Two-dimensional H⁻, odd under reflection: a lower bound from the local energy, built term by term

Electrons 1 and 2 move in the xy plane around a fixed nucleus of charge 1. Their distances from it are a and b, and from each other u, and ∇ acts on the coordinates of both. E is the lowest level with orbital angular momentum 0 whose spatial wave function is odd under y → −y. In atomic units
  H = −∇²/2 + V, with V = −1/a − 1/b + 1/u.
A large variational calculation gives E ≈ −0.227177 (computed), and the continuum for this symmetry starts at −2/9 (the symmetry rules out s orbitals). The task is to prove a lower bound without a basis set.

The configurations are |a − b| ≤ u ≤ a + b. The cosines of the triangle's angles at 1, 2 and the nucleus are c₁ = (a² + u² − b²)/(2au), c₂ = (b² + u² − a²)/(2bu) and c = (a² + b² − u²)/(2ab). The Cartesian coordinates x₁, y₁, x₂, y₂ are measured from the nucleus. The lowest state is unique and has no nodes beyond those that its symmetry forces, so it is χ times a function of a, b and u that is symmetric in a and b, where χ = x₁y₂ − y₁x₂. As ∇²χ = 0, ∇²(χf) = χΔf, where Δf = ∇²f + 2∇χ·∇f/χ. Then
  |∇a|² = 1, |∇b|² = 1, |∇u|² = 2, ∇a·∇b = 0, ∇a·∇u = c₁, ∇b·∇u = c₂, Δa = 3/a, Δb = 3/b, Δu = 6/u.

The local energy of φ = χ exp(−S) is
  W = Hφ/φ = V + ΔS/2 − |∇S|²/2.
For any state ψ of this form, integration by parts gives ⟨ψ|H − W|ψ⟩ = ∫|∇ψ − ψ∇φ/φ|²/2 ≥ 0, so E ≥ inf W (Barta's inequality). Here S must be finite inside the region. It may have cusps, but no kink across a surface, which would add a delta function to W. W is concave in the coefficients of S, so optimizing them is a convex problem with one constraint for each configuration, and only a few constraints are active. Adding a multiple of f to S changes W at the rate Δf/2 − ∇S·∇f. It can raise the best bound by at most its coefficient times the sum of these rates, weighted by the active constraints' Lagrange multipliers. Limits are for ε → 0⁺. Where W diverges, the constraint is that its leading coefficient is not negative, and the rates are those of that coefficient. The rates use the printed coefficients. Multipliers and optimized values are only computed. The multipliers add up to 1, apart from those where W diverges, and negligible ones are left out. “Proved” means that W ≥ the bound, with its denominators cleared, was verified rigorously for all configurations by Bernstein subdivision. Proved bounds are rounded down, and the gaps and their percentages come from the bounds and E as printed.

Start with S = α(a + b) + βu, for which
  W = (3α − 2)/(2a) + (3α − 2)/(2b) + (3β + 1)/u − α² − β² − αβc₁ − αβc₂.
With β = 0 and α = 0.67, E ≥ −0.45 is proved, which leaves a gap of 0.22 to the computed E.
At the optimum, the active constraints are:
  (1) a = 1/ε + 5, b = 5, u = 1/ε (electron 1 far away, in line on the same side of the nucleus): W → −α² − β² + 0.3α − 0.2, multiplier 1
  (2) a = 5 + ε, b = ε, u = 5 (electron 2 at the nucleus, in line on the same side of the nucleus): εW → 3α/2 − 1, multiplier 0.69
Constraint (1) lies on a = 1/ε + b, u = 1/ε, where
  W → (3α − 2)/(2b) − (α + β)²/2 − (α − β)²/2.

Each new term comes from a scan of simple ones, with constants sized from the variational wave function. Every candidate in turn is added, with all the coefficients roughly optimized, and one is picked by how much of the gap it closes, with a penalty for a long Δf. The other candidates shown are sampled afterwards, favouring those that gain, but leaving out any that beat it or nearly tie. Pairs of the candidates shown are tried too, though some may be skipped. A pair is kept only if it looks clearly better than those tried that include the term picked and have no tiny coefficient. The search also tries dropping a term that it added earlier, or changing any constant in it. These tries are reported only when they are adopted.

Round 1. About 110 candidates are tried for a term γf, including these:
  f = b²/(a + u) + a²/(b + u), Δf = 8/(a + u) − 3b²/(a(a + u)²) − 6b²/(u(a + u)²) − 4bc₂/(a + u)² + 2b²(3 + 2c₁)/(a + u)³ + 8/(b + u) − 3a²/(b(b + u)²) − 6a²/(u(b + u)²) − 4ac₁/(b + u)² + 2a²(3 + 2c₂)/(b + u)³.
  f = ab/(a + b + u), Δf = 3a/(b(a + b + u)) + 3b/(a(a + b + u)) − a(5 + 2c₂)/(a + b + u)² − 6ab/(u(a + b + u)²) − b(5 + 2c₁)/(a + b + u)² + 4ab(2 + c₁ + c₂)/(a + b + u)³.
  f = (a − u)/(20 + a + u) + (b − u)/(20 + b + u).
  f = (a − u)/(5 + a + u) + (b − u)/(5 + b + u).
  f = ln(20 + a) + ln(20 + b), Δf = 3/(a(20 + a)) − 1/(20 + a)² + 3/(b(20 + b)) − 1/(20 + b)².
The rates are left out, because not all their weighted sums are reliable.
With all the coefficients optimized again:
  f | best γ | bound
  b²/(a + u) + a²/(b + u) | −0.079 | −0.327
  ab/(a + b + u) | 0.43 | −0.325
  (a − u)/(20 + a + u) + (b − u)/(20 + b + u) | no gain (meaning under about 1% of what is left to gain)
  (a − u)/(5 + a + u) + (b − u)/(5 + b + u) | no gain
  ln(20 + a) + ln(20 + b) | 18 | −0.284
Keep ln(20 + a) + ln(20 + b), so that S = α(a + b) + βu + γ(ln(20 + a) + ln(20 + b)).
With γ = 18, β = −0.03 and α = −0.17, E ≥ −0.286 is proved, which leaves a gap of 0.059.
At the optimum, the active constraints are:
  (1) a = 4.95, b = 2.85, u = 7.8 (in line on opposite sides of the nucleus): multiplier 0.48
  (2) a = 12.97, b = 1.37, u = 11.6 (in line on the same side of the nucleus): multiplier 0.44
  (3) a = 1/ε + 1.5, b = 1.5, u = 1/ε (electron 1 far away, in line on the same side of the nucleus): W → −α² − 2αγ/43 − β² + 2βγ/43 − 2γ²/1849 + α + 84γ/1849 − 2/3, multiplier 0.08
Constraint (1) lies on a = 0.5u + 0.5ℓ, b = 0.5u − 0.5ℓ for some ℓ, where
  W = (3β + 1)/u + 3γ/((20 + 0.5u + 0.5ℓ)(u + ℓ)) − γ/(2(20 + 0.5u + 0.5ℓ)²) + 6γ/((40 + u − ℓ)(u − ℓ)) − 2γ/(40 + u − ℓ)² + (3α − 2)/(u + ℓ) + (3α − 2)/(u − ℓ) − (α + β + γ/(20 + 0.5u + 0.5ℓ))²/2 − (α + β + 2γ/(40 + u − ℓ))²/2.

Round 2. About 110 candidates are tried for a term δf, including these:
  f = ln(200 + (a − b)²), Δf = 6(a − b)/(a(200 + (a − b)²)) − 6(a − b)/(b(200 + (a − b)²)) + 4/(200 + (a − b)²) − 8(a − b)²/(200 + (a − b)²)².
  f = b²/(a + u) + a²/(b + u).
  f = ln(0.5 + a + b − u), Δf = 3/(a(0.5 + a + b − u)) + 3/(b(0.5 + a + b − u)) − 6/(u(0.5 + a + b − u)) − 2(2 − c₁ − c₂)/(0.5 + a + b − u)².
  f = (a − u)²/(20 + a + u)³ + (b − u)²/(20 + b + u)³.
  f = (a − u)²/(5 + a + u) + (b − u)²/(5 + b + u).
  f = (b − u)³/(5 + a)² + (a − u)³/(5 + b)².
  f = ab/(a + b + u).
With all the coefficients optimized again:
  f | rates at (1), (2), (3) | weighted sum | best δ | bound
  ln(200 + (a − b)²) | 0.0061, −0.042, 0 | −0.016 | −0.76 | −0.277
  b²/(a + u) + a²/(b + u) | 0.16, −1.4, −0.8 | −0.60 | −0.12 | −0.258
  ln(0.5 + a + b − u) | 0.89, −0.33, −0.28 | 0.26 | 0.012 | −0.282
  (a − u)²/(20 + a + u)³ + (b − u)²/(20 + b + u)³ | −0.00018, −0.000050, 0 | −0.00011 | −83 | −0.278
  (a − u)²/(5 + a + u) + (b − u)²/(5 + b + u) | −0.38, 0.12, −0.011 | −0.13 | −0.039 | −0.280
  (b − u)³/(5 + a)² + (a − u)³/(5 + b)² | 0.54, −0.76, −1.4 | −0.19 | −0.016 | −0.282
  ab/(a + b + u) | −0.036, 0.16, 0.15 | 0.065 | 0.46 | −0.266
Keep b²/(a + u) + a²/(b + u), so that S = α(a + b) + βu + γ(ln(20 + a) + ln(20 + b)) + δ(b²/(a + u) + a²/(b + u)).
With δ = −0.12, γ = 8, β = −0.12 and α = 0.26, E ≥ −0.26 is proved, which leaves a gap of 0.033.
At the optimum, the active constraints are:
  (1) a = 9.86, b = 2.07, u = 9.88 (85° apart as seen from the nucleus): multiplier 0.95
  (2) a = 1.35, b = 1.35, u = 2.7 (in line on opposite sides of the nucleus): multiplier 0.05
Constraint (2) lies on a = 0.5u, b = 0.5u, where
  W = (162α + 81β + 104δ − 81)/(27u) + 6γ/(u(20 + 0.5u)) − γ/(20 + 0.5u)² − (α + β + δ/3 + γ/(20 + 0.5u))².

Round 3. About 110 candidates are tried for a term ηf, including these:
  f = ab/(3 + a + b)², Δf = 3a/(b(3 + a + b)²) + 3b/(a(3 + a + b)²) − 10a/(3 + a + b)³ − 10b/(3 + a + b)³ + 12ab/(3 + a + b)⁴.
  f = (a − u)²/(5 + a + u) + (b − u)²/(5 + b + u).
  f = a²/(5 + a + b + u) + b²/(5 + a + b + u).
  f = ab/(10 + a + b)², Δf = 3a/(b(10 + a + b)²) + 3b/(a(10 + a + b)²) − 10a/(10 + a + b)³ − 10b/(10 + a + b)³ + 12ab/(10 + a + b)⁴.
  f = au/(a + u) + bu/(b + u).
One more from the sample is left out, because its weighted sum of rates is unreliable.
With all the coefficients optimized again:
  f | rates at (1), (2) | weighted sum | best η | bound
  ab/(3 + a + b)² | −0.0027, 0.0090 | −0.0021 | −1.2 | −0.257
  (a − u)²/(5 + a + u) + (b − u)²/(5 + b + u) | 0.12, −0.14 | 0.11 | 0.065 | −0.252
  a²/(5 + a + b + u) + b²/(5 + a + b + u) | −0.034, 0.40 | −0.012 | −0.29 | −0.257
  ab/(10 + a + b)² | −0.00097, 0.0062 | −0.00061 | −2.4 | −0.257
  au/(a + u) + bu/(b + u) | −0.081, 0.49 | −0.052 | −0.27 | −0.250
Keep au/(a + u) + bu/(b + u), so that S = α(a + b) + βu + γ(ln(20 + a) + ln(20 + b)) + δ(b²/(a + u) + a²/(b + u)) + η(au/(a + u) + bu/(b + u)).
With η = −0.27, δ = −0.17, γ = 10, β = −0.09 and α = 0.33, E ≥ −0.252 is proved, which leaves a gap of 0.025.
At the optimum, the active constraints are:
  (1) a = 10.19, b = 2.64, u = 9.76 (73° apart as seen from the nucleus): multiplier 0.74
  (2) a = 5.65, b = 1.15, u = 6.8 (in line on opposite sides of the nucleus): multiplier 0.25
  (3) a = 14, b = 8, u = 6 (in line on the same side of the nucleus): multiplier 0.01

Round 4. About 110 candidates are tried for a term ζf, including these:
  f = ln(3 + a + b), Δf = 3/(a(3 + a + b)) + 3/(b(3 + a + b)) − 2/(3 + a + b)².
  f = (b − u)/(2 + a) + (a − u)/(2 + b), Δf = 3/(b(2 + a)) − 6/(u(2 + a)) − 3(b − u)/(a(2 + a)²) + 2c₁/(2 + a)² + 2(b − u)/(2 + a)³ + 3/(a(2 + b)) − 6/(u(2 + b)) − 3(a − u)/(b(2 + b)²) + 2c₂/(2 + b)² + 2(a − u)/(2 + b)³.
  f = ln(10 + a + b), Δf = 3/(a(10 + a + b)) + 3/(b(10 + a + b)) − 2/(10 + a + b)².
  f = (a − u)²/(20 + a + u) + (b − u)²/(20 + b + u).
  f = ln(50 + (a − b)²), Δf = 6(a − b)/(a(50 + (a − b)²)) − 6(a − b)/(b(50 + (a − b)²)) + 4/(50 + (a − b)²) − 8(a − b)²/(50 + (a − b)²)².
One more from the sample is left out, because its weighted sum of rates is unreliable.
With all the coefficients optimized again:
  f | rates at (1), (2), (3) | weighted sum | best ζ | bound
  ln(3 + a + b) | −0.0184, 0.0548, −0.0282 | −0.00020 | no gain
  (b − u)/(2 + a) + (a − u)/(2 + b) | −0.071, 0.43, −0.17 | 0.053 | 0.052 | −0.2487
  ln(10 + a + b) | −0.0119, 0.0345, −0.0217 | −0.00040 | no gain
  (a − u)²/(20 + a + u) + (b − u)²/(20 + b + u) | 0.21, −0.47, −0.52 | 0.033 | 0.018 | −0.2497
  ln(50 + (a − b)²) | −0.0029, −0.088, 0.078 | −0.023 | −0.22 | −0.2463
Keep ln(50 + (a − b)²), so that S = α(a + b) + βu + γ(ln(20 + a) + ln(20 + b)) + δ(b²/(a + u) + a²/(b + u)) + η(au/(a + u) + bu/(b + u)) + ζ ln(50 + (a − b)²).
With ζ = −0.2, η = −0.23, δ = −0.13, γ = 9, β = −0.076 and α = 0.328, E ≥ −0.2467 is proved, which leaves a gap of 0.020.
At the optimum, the active constraints are:
  (1) a = 12.46, b = 2.65, u = 11.82 (70° apart as seen from the nucleus): multiplier 0.57
  (2) a = 3.66, b = 1.67, u = 5.33 (in line on opposite sides of the nucleus): multiplier 0.37
  (3) a = 15, b = 8, u = 7 (in line on the same side of the nucleus): multiplier 0.04
  (4) a = 1/ε + 0.9, b = 0.9, u = 1/ε (electron 1 far away, in line on the same side of the nucleus): multiplier 0.02

Round 5. About 100 candidates are tried for a term κf, including these:
  f = ab/(10 + a + b)².
  f = ln(3 + u), Δf = 6/(u(3 + u)) − 2/(3 + u)².
  f = ln(5 + a + u) + ln(5 + b + u), Δf = 3/(a(5 + a + u)) + 6/(u(5 + a + u)) − (3 + 2c₁)/(5 + a + u)² + 3/(b(5 + b + u)) + 6/(u(5 + b + u)) − (3 + 2c₂)/(5 + b + u)².
  f = u²/(a + b), Δf = 16/(a + b) − 3u²/(a(a + b)²) − 3u²/(b(a + b)²) − 4u(c₁ + c₂)/(a + b)² + 4u²/(a + b)³.
  f = (b − u)²/(2 + a) + (a − u)²/(2 + b).
With all the coefficients optimized again:
  f | rates at (1), (2), (3), (4) | weighted sum | best κ | bound
  ab/(10 + a + b)² | −0.0031, 0.0023, −0.0048, 0 | −0.0011 | −5.5 | −0.2436
  ln(3 + u) | 0.0051, −0.057, 0.090, 0 | −0.015 | −0.21 | −0.2448
  ln(5 + a + u) + ln(5 + b + u) | −0.0045, −0.053, 0.050, 0 | −0.020 | −0.10 | −0.2448
  u²/(a + b) | 0.50, −1.1, 0.77, 0.31 | −0.085 | −0.020 | −0.2453
  (b − u)²/(2 + a) + (a − u)²/(2 + b) | 0.69, −1.3, −1.3, −1.0 | −0.16 | −0.0042 | −0.2460
Keep ab/(10 + a + b)², so that S = α(a + b) + βu + γ(ln(20 + a) + ln(20 + b)) + δ(b²/(a + u) + a²/(b + u)) + η(au/(a + u) + bu/(b + u)) + ζ ln(50 + (a − b)²) + κab/(10 + a + b)².
With κ = −5, ζ = −0.36, η = −0.16, δ = −0.13, γ = 10, β = −0.095 and α = 0.295, E ≥ −0.2441 is proved, which leaves a gap of 0.017.
At the optimum, the active constraints are:
  (1) a = 11.8, b = 3.2, u = 10.7 (62° apart as seen from the nucleus): multiplier 0.53
  (2) a = 2.8, b = 2.4, u = 5.1 (157° apart as seen from the nucleus): multiplier 0.31
  (3) a = 14.85, b = 0.85, u = 15.7 (in line on opposite sides of the nucleus): multiplier 0.11
  (4) a = 1/ε + 3.2, b = 3.2, u = 1/ε (electron 1 far away, in line on the same side of the nucleus): multiplier 0.05

Round 6. About 100 candidates are tried for a term νf, including these:
  f = au/(20 + a + b + u) + bu/(20 + a + b + u).
  f = (b − u)/(2 + a) + (a − u)/(2 + b).
  f = 1/(20 + a + b + u), Δf = −3/(a(20 + a + b + u)²) − 3/(b(20 + a + b + u)²) − 6/(u(20 + a + b + u)²) + 4(2 + c₁ + c₂)/(20 + a + b + u)³.
  f = u², Δf = 16. It makes ε²W → −4ν² at a = 1/ε + 5, b = 5, u = 1/ε, so ν = 0.
With all the coefficients optimized again:
  f | rates at (1), (2), (3), (4) | weighted sum | best ν | bound
  au/(20 + a + b + u) + bu/(20 + a + b + u) | −0.0030, 0.019, 0.072, 0.12 | 0.018 | 0.32 | −0.2410
  (b − u)/(2 + a) + (a − u)/(2 + b) | −0.095, 0.25, 0.50, −0.12 | 0.076 | 0.057 | −0.2422
  1/(20 + a + b + u) | 0.00011, 0.00035, −0.000058, 0 | 0.00016 | 33 | −0.2406
Keep 1/(20 + a + b + u), so that S = α(a + b) + βu + γ(ln(20 + a) + ln(20 + b)) + δ(b²/(a + u) + a²/(b + u)) + η(au/(a + u) + bu/(b + u)) + ζ ln(50 + (a − b)²) + κab/(10 + a + b)² + ν/(20 + a + b + u).
With ν = 30, κ = −6, ζ = −0.56, η = −0.16, δ = −0.108, γ = 12.5, β = −0.067 and α = 0.201, E ≥ −0.241 is proved, which leaves a gap of 0.014.

In all, S = 0.201(a + b) − 0.067u + 12.5(ln(20 + a) + ln(20 + b)) − 0.108(b²/(a + u) + a²/(b + u)) − 0.16(au/(a + u) + bu/(b + u)) − 0.56 ln(50 + (a − b)²) − 6ab/(10 + a + b)² + 30/(20 + a + b + u)
gives E ≥ −0.241. The gap is 6.2% of the first one, and 280% of the binding energy. Optimized, all the terms give −0.2406, and leaving out one that was added earlier would give:
  without ln(20 + a) + ln(20 + b): −0.267
  without b²/(a + u) + a²/(b + u): −0.261
  without au/(a + u) + bu/(b + u): −0.2453
  without ln(50 + (a − b)²): −0.249
  without ab/(10 + a + b)²: −0.2454